Particular solutions in a convex hexagon

The vertices are A(0, 0), B(1, 0), C(5, 1), D(7, 4), E(6, 6) and F(1, 6), anticlockwise. Enclose the lowest eigenvalues of the continuum −∇² with hard walls.

Bounds are rounded outwards (lower ones down, upper ones up), and the relative error ε is rounded up.

In polar coordinates about a corner, with θ = 0 on the next side and continuous across the polygon, write [ν] = J_ν(0.807r) sin νθ. If ν is a multiple of 180°/angle, this vanishes on both adjacent sides. The sum u of the terms below solves −∇²u = 0.807²u exactly, and is fitted to be small on the walls. Every fit starts from an accurate finite-element estimate of the level.

corner | angle | terms | r, θ at (3.5, 3.5) | value there
A | 80.54° | −1.28[2.235] + 3.95[4.470] | 4.950, 45.0° | −0.810
B | 165.96° | −0.02[1.085] − 1.64[2.169] − 1.64[3.254] − 1.9[4.338] | 4.301, 40.4° | −1.207
C | 137.73° | 1.85[1.307] − 0.43[2.614] + 0.59[3.921] | 2.915, 64.7° | 0.937
D | 119.74° | 1.63[1.503] + 1.63[3.006] + 1.9[4.510] | 3.536, 71.6° | 0.440
E | 116.57° | 1.31[1.544] + 1.37[3.088] | 3.536, 45.0° | 0.854
F | 99.46° | 1.68[1.810] + 0.86[3.619] | 3.536, 54.5° | 0.788

side | u at its midpoint, corner by corner | proved bound on its size along the side
AB | 0.0415 + 0.2426 − 0.3854 + 0.1065 = 0.0052 | 0.0055
BC | −0.0768 − 0.0328 − 0.3038 + 0.4182 = 0.0048 | 0.0054
CD | 1.3385 − 1.1187 + 0.0837 − 0.3007 = 0.0028 | 0.0050
DE | 0.6404 − 0.6613 + 0.1556 − 0.1345 = 0.0002 | 0.0044
EF | −1.4577 + 0.4442 − 0.1771 + 1.1874 = −0.0032 | 0.0035
FA | 0.2975 + 0.4238 − 1.0700 + 0.3529 = 0.0042 | 0.0057

On the disc of radius 2.5 about (3.5, 3.5), the angular mean of u is 1.002 J₀(0.807r), whose square integrates to 1.002²π×2.5²(J₀² + J₁²), with J₀ = 0.214 and J₁ = 0.576 at the rim. So ‖u‖ ≥ 2.72. Then ε = (wall maximum)√area/‖u‖ ≤ 0.0057√31/2.72 ≤ 0.012, and Moler–Payne puts a level between 0.807²/(1 ± ε), in [0.643, 0.660]. It is λ₁, since finite elements prove λ₂ ≥ 1.42. Longer sums, with the wavenumber refitted, give:

terms | relative error ε | lower | upper | time
24 | 0.0014 | 0.6506 | 0.6526 | 0.2 s
32 | 0.00019 | 0.65148 | 0.65174 | 0.2 s
40 | 2.3×10⁻⁵ | 0.651595 | 0.651626 | 0.3 s
48 | 4.0×10⁻⁶ | 0.6516074 | 0.6516127 | 0.3 s

With one corner left out and all 40 terms placed at the others, ε is 0.019 without C (ν = 1.307), 0.0054 without D (ν = 1.503), 0.0048 without E (ν = 1.544), 0.0025 without B (ν = 1.085), 0.0018 without F (ν = 1.810) and 0.00016 without A (ν = 2.235).

Higher levels are enclosed in the same way, and numbered by finite-element bounds on their neighbours.

level | the one before ≤ | the next ≥ | ε, 48 terms | enclosure
2 | 0.652 | 1.78 | 3.4×10⁻⁵ | 1.437123 to 1.437222
3 | 1.44 | 2.39 | 1.1×10⁻⁵ | 1.797522 to 1.797562
4 | 1.80 | 3.06 | 8.1×10⁻⁵ | 2.41872 to 2.41912